Two-electron density-matrix bounds for HNCHCl with its H1–N–C–Cl dihedral at 60°, (8e, 7o)

The model geometry is planar Cs, with these bond lengths in Å: C–N 1.25; C–Cl 1.76; N–H1 1.02; C–H2 1.09. Angles: Cl–C–N 127°, H2–C–N 122°, H1–N–C 114°. Dihedral: Cl–C–N–H1 0°. From there the two halves turn rigidly about C–N, until the dihedral H1–N–C–Cl is 60°. H is the Coulomb Hamiltonian of 8 electrons in the 7 natural orbitals of a singlet CASSCF/cc-pVDZ solution, with 12 inner orbitals kept full. This finite model is defined by its integrals in double precision, and its lower bounds say nothing about the continuum.

Orbitals (main atomic weights):
1: σ(C–N); N 2s 56%, N 2p 23%
2: σ(C–N); N 2p 63%, C 2p 21%
3: σ(N–H1); N 2p 56%, H1 1s 33%
4: π(C–N); N 2p 55%, C 2p 36%
5: π*(C–N); C 2p 53%, N 2p 35%
6: σ*(C–N, N–H1); N 2p 19%, C 2p 17%, N 2s 17%, non-valence 13%
7: σ*(C–N, N–H1); N 2p 38%, H1 1s 37%

The determinant Φ with occupations |2222000⟩ lies at −552.9189 hartree. E is H's lowest singlet eigenvalue, in millihartree (mEh) from there, and −E will be called the correlation energy. How closely does each positivity condition bound E, and what does it forbid?

Energy bounds are rounded outwards (lower ones down, upper ones up). The gaps and percentages that follow come from the printed numbers, and are rounded down where marked ≥.

⟨H⟩ is linear in the one- and two-electron density matrices (the moments), so its minimum under conditions that every state obeys is a lower bound, here certified in interval arithmetic. The minimizing moments are called the optimum. With annihilators a, occupations n = a†a and their total N, ⟨B†B⟩ ≥ 0 for any linear combination B of monomials aa (D), a†a† (Q) or a†a (G). For aaa (T1) or a†aa (T2), the three-electron terms cancel in ⟨B†B + BB†⟩ ≥ 0. The moments are spin-invariant, and obey the sum rules ⟨X(N − 8)⟩ = ⟨XS_z⟩ = 0 for X = 1 or a†a. So the 8 electrons form 10 singlet and 18 triplet pairs, and the 6 holes 6 and 9. The 665 distinct moments fill blocks of these sizes.
operators | size
D, Q, spin 0 | 28
D, Q, spin 1 | 21
G, spin 0 | 49
G, spin 1 | 49
T1, spin 1/2 | 112
T1, spin 3/2 | 35
T2, spin 1/2 | 343
T2, spin 3/2 | 147

H couples Φ by V = 167 mEh to a function with occupations |2220200⟩ that lies Δ = 774 above it, so those two alone reach about Δ/2 − √(V² + Δ²/4) = −34. Full CI (490 singlet functions) gives a state Ψ with the leading weights |2222000⟩ 0.943, |2220200⟩ 0.028, |2121110⟩ 0.0073, |2211101⟩ 0.0039, |2202002⟩ 0.0031, |2022020⟩ 0.0024 and occupations 1.998, 1.980, 1.979, 1.928, 0.074, 0.021, 0.020. Ψ proves E ≤ −96.775 and is numerically exact, so a lower bound's gap to that is its own slack. Among cheaper upper bounds, CISD (91 functions) gives −92.5, CISDT (255 functions) gives −92.9 and CISDTQ (420 functions) gives −96.732.

In the ladder, Pauli caps each spin orbital at one electron. An eigenvalue is the least value of a condition's mean square over B with coefficients of norm 1, and the last column has those below −10⁻⁵ of the next two conditions, at each optimum.
conditions | E ≥ | gap | gap over −E | seconds | eigenvalues
D | −4758 | 4661.225 | 4817% | 0.1 | Q −2.9, G −11
D+Pauli | −2745 | 2648.225 | 2736% | 0.1 | Q −1.0, G −5.2
DQ | −451 | 354.225 | 366% | 0.2 | G −0.89, T1 −0.18
DG | −113.43 | 16.655 | 17% | 0.2 | Q −0.036, T1 −0.028
DQG | −104.18 | 7.405 | 7.7% | 0.2 | T1 −0.0043, T2 −0.0060
DQG+T1 | −99.79 | 3.015 | 3.1% | 0.6 | T2 −0.0017
DQG+T2 | −97.061 | 0.286 | 0.30% | 4.5 | –
DQG+T1+T2 | −97.061 | 0.286 | 0.30% | 5.0 | –

D alone lets orbital 3 [σ(N–H1)] hold 2.96 electrons, and Pauli closes 43% of the D gap.

The D+Pauli optimum violates Q, for example on orbitals 2 [σ(C–N)], 3 [σ(N–H1)] and 4 [π(C–N)]. Take B₁ = a†₃↑a†₄↓ and B₂ = a†₂↑a†₄↓.
rounded mean of | Ψ | D+Pauli
B₁†B₁ = (1−n₃↑)(1−n₄↓) = 1 − n₃↑ − n₄↓ + n₃↑n₄↓ | 0.002 | 0.047
B₂†B₂ = (1−n₂↑)(1−n₄↓) = 1 − n₂↑ − n₄↓ + n₂↑n₄↓ | 0.004 | −0.127
B₁†B₂ = −(1 − n₄↓)a†₂↑a₃↑ | 0.000 | −0.580
The last column's −0.127 for B₂ is already impossible, and the cross term makes it worse. For B = B₁ + B₂, ⟨B†B⟩ = 0.047 − 0.127 − 2×0.580 = −1.240, against 0.006 in Ψ. In all, Q closes 87% of the D+Pauli gap. Imposing this 2×2 block alone gives E ≥ −2708, or 1.6% of the gain from Q. All of Q on these 3 orbitals gives E ≥ −2508, or 10% of that gain.

The DQ optimum violates G, for example on orbitals 2 [σ(C–N)], 4 [π(C–N)], 5 [π*(C–N)] and 6 [σ*(C–N, N–H1)]. Take B₁ = a†₅↑a₄↑, B₂ = a†₄↓a₅↓ and B₃ = a†₂↑a₆↑.
rounded mean of | Ψ | DQ
B₁†B₁ = n₄↑(1−n₅↑) = n₄↑ − n₄↑n₅↑ | 0.962 | 0.921
B₂†B₂ = (1−n₄↓)n₅↓ = n₅↓ − n₄↓n₅↓ | 0.035 | 0.077
B₃†B₃ = (1−n₂↑)n₆↑ = n₆↑ − n₂↑n₆↑ | 0.008 | 0.076
B₁†B₂ = a†₄↑a₅↑a†₄↓a₅↓ = a†₄↑a†₄↓a₅↓a₅↑ | −0.166 | −0.277
B₁†B₃ = a†₄↑a₅↑a†₂↑a₆↑ = −a†₂↑a†₄↑a₆↑a₅↑ | 0.029 | 0.246
B₂†B₃ = a†₅↓a₄↓a†₂↑a₆↑ = −a†₂↑a†₅↓a₆↑a₄↓ | −0.008 | 0.000
For B = B₁ + 2B₂ − 2B₃, the last column gives ⟨B†B⟩ = 0.921 + 4×0.077 + 4×0.076 − 4×0.277 − 4×0.246 − 8×0.000 = −0.559, against 0.418 in Ψ. In all, G closes 98% of the DQ gap. Imposing this 3×3 block alone gives E ≥ −430, or 6.1% of the gain from G. All of G on these 4 orbitals gives E ≥ −326, or 36% of that gain.

The DG optimum violates Q, for example on orbitals 3 [σ(N–H1)], 4 [π(C–N)] and 5 [π*(C–N)]. Take B₁ = a†₅↑a†₅↓, B₂ = a†₄↑a†₄↓ and B₃ = a†₃↑a†₃↓.
rounded mean of | Ψ | DG
B₁†B₁ = (1−n₅↑)(1−n₅↓) = 1 − n₅↑ − n₅↓ + n₅↑n₅↓ | 0.956 | 0.950
B₂†B₂ = (1−n₄↑)(1−n₄↓) = 1 − n₄↑ − n₄↓ + n₄↑n₄↓ | 0.029 | 0.035
B₃†B₃ = (1−n₃↑)(1−n₃↓) = 1 − n₃↑ − n₃↓ + n₃↑n₃↓ | 0.007 | 0.008
B₁†B₂ = a₅↓a₅↑a†₄↑a†₄↓ = a†₄↑a†₄↓a₅↓a₅↑ | −0.166 | −0.181
B₁†B₃ = a₅↓a₅↑a†₃↑a†₃↓ = a†₃↑a†₃↓a₅↓a₅↑ | −0.016 | −0.045
B₂†B₃ = a₄↓a₄↑a†₃↑a†₃↓ = a†₃↑a†₃↓a₄↓a₄↑ | 0.003 | −0.008
For B = B₁ + 3B₂ + 3B₃, the last column gives ⟨B†B⟩ = 0.950 + 9×0.035 + 9×0.008 − 6×0.181 − 6×0.045 − 18×0.008 = −0.163, against 0.242 in Ψ. In all, Q closes 56% of the DG gap. Imposing this 3×3 block alone gives E ≥ −113.05, or 4.1% of the gain from Q. All of Q on these 3 orbitals gives E ≥ −113.03, or 4.3% of that gain.

The DQG optimum violates T1, for example on orbitals 3 [σ(N–H1)], 4 [π(C–N)], 5 [π*(C–N)] and 7 [σ*(C–N, N–H1)]. Take B₁ = a₇↑a₅↑a₃↓ and B₂ = a₅↓a₅↑a₄↑ (braces are anticommutators).
rounded mean of | Ψ | DQG
{B₁†, B₁} = n₃↓n₅↑n₇↑ + (1−n₃↓)(1−n₅↑)(1−n₇↑) = 1 − n₃↓ − n₅↑ − n₇↑ + n₃↓n₅↑ + n₃↓n₇↑ + n₅↑n₇↑ | 0.0044 | 0.0037
{B₂†, B₂} = n₄↑n₅↑n₅↓ + (1−n₄↑)(1−n₅↑)(1−n₅↓) | 0.0013 | 0.0000
{B₁†, B₂} = [n₅↑ + (1−n₅↑)]a†₃↓a†₇↑a₅↓a₄↑ = a†₃↓a†₇↑a₅↓a₄↑ | 0.0006 | 0.0018
In the last column B₂ has a mean square of about zero, which by Cauchy–Schwarz leaves no room for such a cross term. For B = B₁ − 2B₂, ⟨B†B + BB†⟩ = 0.0037 + 4×0.0000 − 4×0.0018 = −0.0035, against 0.0072 in Ψ. In all, T1 closes 59% of the DQG gap. Imposing this 2×2 block alone gains next to nothing. All of T1 on these 4 orbitals gives E ≥ −104.12, or 1.4% of the gain from T1.

The DQG optimum violates T2, for example on orbitals 3 [σ(N–H1)], 5 [π*(C–N)] and 6, 7 [σ*(C–N, N–H1)]. Take B₁ = a†₅↓a₆↑a₃↑ and B₂ = a†₅↓a₇↑a₃↑.
rounded mean of | Ψ | DQG
{B₁†, B₁} = n₃↑(1−n₅↓)n₆↑ + (1−n₃↑)n₅↓(1−n₆↑) = n₅↓ − n₃↑n₅↓ + n₃↑n₆↑ − n₅↓n₆↑ | 0.0069 | 0.0064
{B₂†, B₂} = n₃↑(1−n₅↓)n₇↑ + (1−n₃↑)n₅↓(1−n₇↑) | 0.0020 | 0.0006
{B₁†, B₂} = [n₃↑(1−n₅↓) − (1−n₃↑)n₅↓]a†₆↑a₇↑ = (n₃↑ − n₅↓)a†₆↑a₇↑ | −0.0024 | −0.0028
In the last column the cross term's size exceeds the Cauchy–Schwarz limit √(0.0064×0.0006) = 0.0020. For B = B₁ + 2B₂, ⟨B†B + BB†⟩ = 0.0064 + 4×0.0006 − 4×0.0028 = −0.0024, against 0.0053 in Ψ. In all, T2 closes 96% of the DQG gap. Imposing this 2×2 block alone gains next to nothing. All of T2 on these 4 orbitals gives E ≥ −103.68, or 7.0% of the gain from T2.

The DQG+T1 optimum violates T2, for example on orbitals 1 [σ(C–N)], 4 [π(C–N)], 5 [π*(C–N)] and 6 [σ*(C–N, N–H1)]. Take B₁ = a†₁↓a₆↑a₅↑ and B₂ = a†₁↓a₄↑a₁↑.
rounded mean of | Ψ | DQG+T1
{B₁†, B₁} = (1−n₁↓)n₅↑n₆↑ + n₁↓(1−n₅↑)(1−n₆↑) = n₁↓ − n₁↓n₅↑ − n₁↓n₆↑ + n₅↑n₆↑ | 0.95318 | 0.95134
{B₂†, B₂} = n₁↑(1−n₁↓)n₄↑ + (1−n₁↑)n₁↓(1−n₄↑) | 0.00022 | 0.00003
{B₁†, B₂} = [(1−n₁↓) + n₁↓]a†₅↑a†₆↑a₄↑a₁↑ = a†₅↑a†₆↑a₄↑a₁↑ | 0.00640 | 0.00800
In the last column the cross term's size exceeds the Cauchy–Schwarz limit √(0.95134×0.00003) = 0.00534. For B = B₁ − 80B₂, ⟨B†B + BB†⟩ = 0.95134 + 6400×0.00003 − 160×0.00800 = −0.13666, against 1.33718 in Ψ. In all, T2 closes 91% of the DQG+T1 gap. Imposing this 2×2 block alone gains next to nothing. All of T2 on these 4 orbitals gains next to nothing.

The optima's moments, here and above, are uncertified. In this selection, n with no arrow counts both spins, and S is an orbital's spin.
rounded mean of | Ψ | DQG+T1+T2 | DQG+T1 | DQG | DQ
n₁ | 1.998 | 1.998 | 1.997 | 1.995 | 1.994
n₂ | 1.980 | 1.979 | 1.977 | 1.977 | 1.847
n₃ | 1.979 | 1.979 | 1.978 | 1.977 | 1.847
n₄ | 1.928 | 1.927 | 1.925 | 1.920 | 1.846
n₅ | 0.074 | 0.075 | 0.079 | 0.086 | 0.157
n₆ | 0.021 | 0.022 | 0.023 | 0.023 | 0.154
n₇ | 0.020 | 0.020 | 0.021 | 0.022 | 0.155
a†₅↑a†₅↓a₄↓a₄↑ | −0.166 | −0.166 | −0.169 | −0.177 | −0.277
a†₇↑a†₇↓a₃↓a₃↑ | −0.057 | −0.058 | −0.059 | −0.062 | −0.229
a†₆↑a†₆↓a₂↓a₂↑ | −0.051 | −0.052 | −0.054 | −0.058 | −0.222
S₄·S₅ | −0.008 | −0.008 | −0.008 | −0.007 | 0.000
S₂·S₆ | −0.006 | −0.006 | −0.006 | −0.005 | 0.000

So −97.061 ≤ E ≤ −96.775. CISD provably holds at least 92.5/104.18 ≥ 88.7% of the correlation energy by DQG, and 92.5/97.061 ≥ 95.3% by DQG+T1+T2.